Extinction rate of a population with splitting

Each site of an infinite chain is empty (0) or holds a particle (1). Strings of adjacent sites change as follows:
1 → 0 at rate 1
010 → 101 at rate 0.25
Bound the gap α above the empty state: the supremum of the rates at which the mean particle number decays exponentially from every finite start.

Bounds are rounded outwards (lower ones down, upper ones up). Percentages come from the printed bounds.

Let [w] count the occurrences of a pattern w, with * for any site, and let a prime denote the expected rate of change. Empty sites can be eliminated, as in [10] = [1] − [11]. Then
[1]′ = −0.75[1] − 0.5[11] + 0.25[111]
[11]′ = −2[11] + 0.5[1*1] − 0.5[111] − 0.25[1*11] − 0.25[11*1] + 0.5[1111]
[1*1]′ = 0.25[1] − 0.5[11] − 2.5[1*1] + 0.75[111] + 0.5[1**1] − 0.5[1111] − 0.25[1**11] + 0.25[1*111] − 0.25[11**1] + 0.25[111*1]
[111]′ = −3[111] + 0.25[1*11] + 0.25[11*1] − 0.5[1111] − 0.5[11*11] + 0.5[11111]

Lower bounds. These equations need not close. It is enough to find a combination F, at least a multiple of the particle number, with F′ ≤ −γF in every finite configuration; then α ≥ γ.
- F = [1] has F′ = −0.75[1] − 0.5[11] + 0.25[111]. On the configurations 1, 11, 101, 111, 1001, 1011, 1101, 1111, −F′/F is 0.75, 1.00, 0.75, 1.00, 0.75, 0.92, 0.92, 1.00. In general −F′ − 0.75F = 0.25[11] + 0.25[011] ≥ 0, so α ≥ 0.75.
- F = 50[1] − 14[11] − 4[1*1] + 5[111] = 37[1] + 8[01] + 4[001] + [010] has F′ = −38.5[1] + 5[11] + 3[1*1] + 1.5[111] − 2[1**1] + 4.75[1*11] + 4.75[11*1] − 7.5[1111] + [1**11] − [1*111] + [11**1] − 2.5[11*11] − [111*1] + 2.5[11111]. On the configurations 1, 11, 101, 111, 1001, 1011, 1101, 1111, −F′/F is 0.77, 0.84, 0.77, 0.82, 0.79, 0.79, 0.79, 0.81. In general −F′ − 0.77F = 0.44[11] + 0.07[111] + 1.67[0011] + [1001] + 2.67[1100] + [00011] + [01001] + 0.08[01010] + 0.42[11011] ≥ 0, so α ≥ 0.77.

Upper bounds. Ending the process once its particles span more than 3 sites only speeds the decay. The shapes 1, 11, 101, 111 then have the generator G = [[−1.25,0,0.25,0], [2,−2,0,0], [2,0,−2.5,0], [0,2,1,−3]]. The vector f = (11, 20, 14, 26) has −Gf = (10.25, 18, 13, 24) ≤ 0.932f, so α ≤ 0.932. Widths 2, 4, 6, 9, 12 with f optimized give 1.25, 0.814, 0.7786, 0.77533, 0.775225 (the last in 3 s).

An F with F′ ≥ −γF likewise gives α ≤ γ. Linear programs over the patterns up to each length, verified in integers, give:
length | α ≥ | α ≤ | seconds
1 | 0.750 | 1.00 | 0.2
2 | 0.750 | 0.868 | 0.2
3 | 0.7705 | 0.806 | 0.2
4 | 0.7733 | 0.7837 | 0.2
5 | 0.77507 | 0.7777 | 0.3
6 | 0.775200 | 0.77595 | 0.6
8 | 0.775210 | 0.775290 | 13

So 0.775210 ≤ α ≤ 0.775225, a width of 0.0019% of the upper bound. Counts of single sites reach 97% of the upper bound.